The cost of spin 27/2 in Fr⁵⁶⁺

In atomic units and in the continuum, 31 electrons around a fixed charge 87 have H = Σ (pᵢ²/2 − 87/rᵢ) + Σ 1/rᵢⱼ, with 465 pairs. E is the lowest energy, and E′ the lowest with 29 spins up and 2 down (total spin at least 27/2). Bound Δ = E′ − E.

Final and intermediate bounds are rounded outwards (lower ones down, upper ones up), with their coefficients rounded in the safe direction. Percentages come from the printed numbers.

1. Bare shells. Each spin has n² places at −7569/(2n²). Freely filled, the shells hold 2, 8, 18, 3. At spin 27/2 they hold 1, 4, 9, 15 up and 1, 1 down. Without repulsion,
E ≥ −(7569/2)·(2 + 8/4 + 18/9 + 3/16) = −749331/32 ≥ −23417,
E′ ≥ −(7569/2)·(2 + 5/4 + 9/9 + 15/16) = −628227/32 ≥ −19633.

2. Screened shells. Let v = δ/(e^(δr) − 1). Lowering the centrifugal 1/r² to v² + δv makes −87v solvable (Eckart), with levels −(87/n − nδ/2)²/2 for all ℓ < n. Once n²δ ≥ 174 a level counts as 0, which is higher. The two fillings give at least
S = −(87 − δ/2)² − 4(87/2 − δ)² − 9(29 − 3δ/2)² = −22707 + 1218δ − 49δ²/2, if δ ≥ 87/8, which unbinds n = 4 and leaves 3 of the 31 at zero energy;
S′ = −(87 − δ/2)² − (5/2)(87/2 − δ)² − (9/2)(29 − 3δ/2)² − (15/2)(87/4 − 2δ)² = −628227/32 + 2697δ/2 − 343δ²/8.
A cloud with potential Q(1/r − v) turns p²/2 − 87/r into Q/87 of the screened operator plus 1 − Q/87 of the bare one, and each is filled separately.

3. Onsager's inequality. The kernel (1 − e^(−μr))/r < 1/r is positive definite, and completing its square about a potential u(r)/r with u(0) = 0 gives Σ 1/rᵢⱼ ≥ Σ u(rᵢ)/rᵢ − ½∫(u′² + u″²/μ²)dr − 31μ/2. For u = Q(1 − rv) the integral term is Q²(δ + δ³/(5μ²))(15 − π²)/36, and (15 − π²)/36 < 1/7. Here and below, the rows show each energy's best Q from a scan of integers, and one other.
Q = 31, μ = 1.5δ: E ≥ (31/87)S − (56/87)·23417 − (961/7 + 961/(35·1.5²) + 31·1.5/2)δ ≥ −23165 + 261.2δ − 8.730δ², at least −21212 for δ = 15.
Q = 35, μ = 1.7δ: E ≥ (35/87)S − (52/87)·23417 − (1225/7 + 1225/(35·1.7²) + 31·1.7/2)δ ≥ −23132 + 276.5δ − 9.857δ², at least −21193 for δ = 14.
Q = 31, μ = 1.5δ: E′ ≥ (31/87)S′ − (56/87)·19633 − (961/7 + 961/(35·1.5²) + 31·1.5/2)δ ≥ −19633 + 307.7δ − 15.28δ², at least −18084 for δ = 10.
Q = 35, μ = 1.7δ: E′ ≥ (35/87)S′ − (52/87)·19633 − (1225/7 + 1225/(35·1.7²) + 31·1.7/2)δ ≥ −19633 + 329.0δ − 17.25δ², at least −18065 for δ = 9.5.

4. Trial states. For this bound, take the fillings 1s² 2p⁶ 2s² 3d¹⁰ 3s² 3p⁶ 4f³ and 1s² 2p⁴ 2s¹ 3d⁵ 3s¹ 3p³ 4f⁷ 4s¹ 4p³ 4d⁴, which needn't be the atom's own. Average over determinants and drop exchange. By Newton's theorem each pair repels by at most ⟨1/r⟩ of its later member, so each subshell sees a point charge Z* and can be hydrogenic. Within a nodeless one there is a further factor 1 − C(4n, 2n)/16ⁿ, at most 5/8 for 1s, 0.73 for 2p, 0.78 for 3d and 0.81 for 4f. Some combination of hydrogenic 3d and 4d is orthogonal to the 3d already chosen, and serves as 4d with energy at most −Z*²/32; likewise for 2s, 3s, 3p, 4s and 4p.
1s²: Z* = 87 − 5/16 = 86.6875, energy −2·86.6875²/2 ≤ −7514
2p⁶: Z* = 87 − 2 − 2.5·0.73 = 83.175, energy −6·83.175²/8 ≤ −5188
2s²: Z* = 87 − 8 − 0.5 = 78.5, energy −2·78.5²/8 ≤ −1540
3d¹⁰: Z* = 87 − 10 − 4.5·0.78 = 73.49, energy −10·73.49²/18 ≤ −3000
3s²: Z* = 87 − 20 − 0.5 = 66.5, energy −2·66.5²/18 ≤ −491
3p⁶: Z* = 87 − 22 − 2.5 = 62.5, energy −6·62.5²/18 ≤ −1302
4f³: Z* = 87 − 28 − 0.81 = 58.19, energy −3·58.19²/32 ≤ −317
The sum gives E ≤ −19352.
1s²: Z* = 87 − 5/16 = 86.6875, energy −2·86.6875²/2 ≤ −7514
2p⁴ (3↑, 1↓): Z* = 87 − 2 − 1.5·0.73 = 83.905, energy −4·83.905²/8 ≤ −3520
2s¹ (1↑, 0↓): Z* = 87 − 6 = 81, energy −81²/8 ≤ −820
3d⁵ (5↑, 0↓): Z* = 87 − 7 − 2·0.78 = 78.44, energy −5·78.44²/18 ≤ −1709
3s¹ (1↑, 0↓): Z* = 87 − 12 = 75, energy −75²/18 ≤ −312
3p³ (3↑, 0↓): Z* = 87 − 13 − 1 = 73, energy −3·73²/18 ≤ −888
4f⁷ (7↑, 0↓): Z* = 87 − 16 − 3·0.81 = 68.57, energy −7·68.57²/32 ≤ −1028
4s¹ (1↑, 0↓): Z* = 87 − 23 = 64, energy −64²/32 = −128
4p³ (3↑, 0↓): Z* = 87 − 24 − 1 = 62, energy −3·62²/32 ≤ −360
4d⁴ (4↑, 0↓): Z* = 87 − 27 − 1.5 = 58.5, energy −4·58.5²/32 ≤ −427
The sum gives E′ ≤ −16706.

Result: Δ ≥ 19352 − 18065 = 1287 and Δ ≤ 21193 − 16706 = 4487. So the ground state of Fr⁵⁶⁺ has spin at most 25/2. The bare shells alone give Δ ≥ −281, so the proof needs the screening. The interval from 1287 to 4487 is 84.6% as wide as the bare value of Δ, which step 1 puts at 23417 − 19633 = 3784. A numerical mean field gives −19994 and −17159, so Δ ≈ 2835 (uncertified).

Second case. E is the lowest energy, and E′ the lowest with 28 spins up and 3 down (total spin at least 25/2).

1. Bare shells. Each spin has n² places at −7569/(2n²). Freely filled, the shells hold 2, 8, 18, 3. At spin 25/2 they hold 1, 4, 9, 14 up and 1, 2 down. Without repulsion,
E ≥ −(7569/2)·(2 + 8/4 + 18/9 + 3/16) = −749331/32 ≥ −23417,
E′ ≥ −(7569/2)·(2 + 6/4 + 9/9 + 14/16) = −325467/16 ≥ −20342.

2. Screened shells. The two fillings give at least
S = −(87 − δ/2)² − 4(87/2 − δ)² − 9(29 − 3δ/2)² = −22707 + 1218δ − 49δ²/2, if δ ≥ 87/8, which unbinds n = 4 and leaves 3 of the 31 at zero energy;
S′ = −(87 − δ/2)² − 3(87/2 − δ)² − (9/2)(29 − 3δ/2)² − 7(87/4 − 2δ)² = −325467/16 + 2697δ/2 − 331δ²/8.

3. Onsager's inequality. The kernel (1 − e^(−μr))/r < 1/r is positive definite, and completing its square about a potential u(r)/r with u(0) = 0 gives Σ 1/rᵢⱼ ≥ Σ u(rᵢ)/rᵢ − ½∫(u′² + u″²/μ²)dr − 31μ/2.
Q = 31, μ = 1.5δ: E ≥ (31/87)S − (56/87)·23417 − (961/7 + 961/(35·1.5²) + 31·1.5/2)δ ≥ −23165 + 261.2δ − 8.730δ², at least −21212 for δ = 15.
Q = 35, μ = 1.7δ: E ≥ (35/87)S − (52/87)·23417 − (1225/7 + 1225/(35·1.7²) + 31·1.7/2)δ ≥ −23132 + 276.5δ − 9.857δ², at least −21193 for δ = 14.
Q = 31, μ = 1.5δ: E′ ≥ (31/87)S′ − (56/87)·20342 − (961/7 + 961/(35·1.5²) + 31·1.5/2)δ ≥ −20342 + 307.7δ − 14.75δ², at least −18740 for δ = 10.
Q = 35, μ = 1.7δ: E′ ≥ (35/87)S′ − (52/87)·20342 − (1225/7 + 1225/(35·1.7²) + 31·1.7/2)δ ≥ −20342 + 329.0δ − 16.65δ², at least −18717 for δ = 9.9.

4. Trial states.
1s²: Z* = 87 − 5/16 = 86.6875, energy −2·86.6875²/2 ≤ −7514
2p⁶: Z* = 87 − 2 − 2.5·0.73 = 83.175, energy −6·83.175²/8 ≤ −5188
2s²: Z* = 87 − 8 − 0.5 = 78.5, energy −2·78.5²/8 ≤ −1540
3d¹⁰: Z* = 87 − 10 − 4.5·0.78 = 73.49, energy −10·73.49²/18 ≤ −3000
3s²: Z* = 87 − 20 − 0.5 = 66.5, energy −2·66.5²/18 ≤ −491
3p⁶: Z* = 87 − 22 − 2.5 = 62.5, energy −6·62.5²/18 ≤ −1302
4f³: Z* = 87 − 28 − 0.81 = 58.19, energy −3·58.19²/32 ≤ −317
The sum gives E ≤ −19352.
1s²: Z* = 87 − 5/16 = 86.6875, energy −2·86.6875²/2 ≤ −7514
2p⁵ (3↑, 2↓): Z* = 87 − 2 − 2·0.73 = 83.54, energy −5·83.54²/8 ≤ −4361
2s¹ (1↑, 0↓): Z* = 87 − 7 = 80, energy −80²/8 = −800
3d⁵ (5↑, 0↓): Z* = 87 − 8 − 2·0.78 = 77.44, energy −5·77.44²/18 ≤ −1665
3s¹ (1↑, 0↓): Z* = 87 − 13 = 74, energy −74²/18 ≤ −304
3p³ (3↑, 0↓): Z* = 87 − 14 − 1 = 72, energy −3·72²/18 = −864
4f⁷ (7↑, 0↓): Z* = 87 − 17 − 3·0.81 = 67.57, energy −7·67.57²/32 ≤ −998
4s¹ (1↑, 0↓): Z* = 87 − 24 = 63, energy −63²/32 ≤ −124
4p³ (3↑, 0↓): Z* = 87 − 25 − 1 = 61, energy −3·61²/32 ≤ −348
4d³ (3↑, 0↓): Z* = 87 − 28 − 1 = 58, energy −3·58²/32 ≤ −315
The sum gives E′ ≤ −17293.

Result: Δ ≥ 19352 − 18717 = 635 and Δ ≤ 21193 − 17293 = 3900. So the ground state of Fr⁵⁶⁺ has spin at most 23/2. The bare shells alone give Δ ≥ −990, so the proof needs the screening. The interval from 635 to 3900 is 106% as wide as the bare value of Δ, which step 1 puts at 23417 − 20342 = 3075. A numerical mean field gives −19994 and −17747, so Δ ≈ 2247 (uncertified).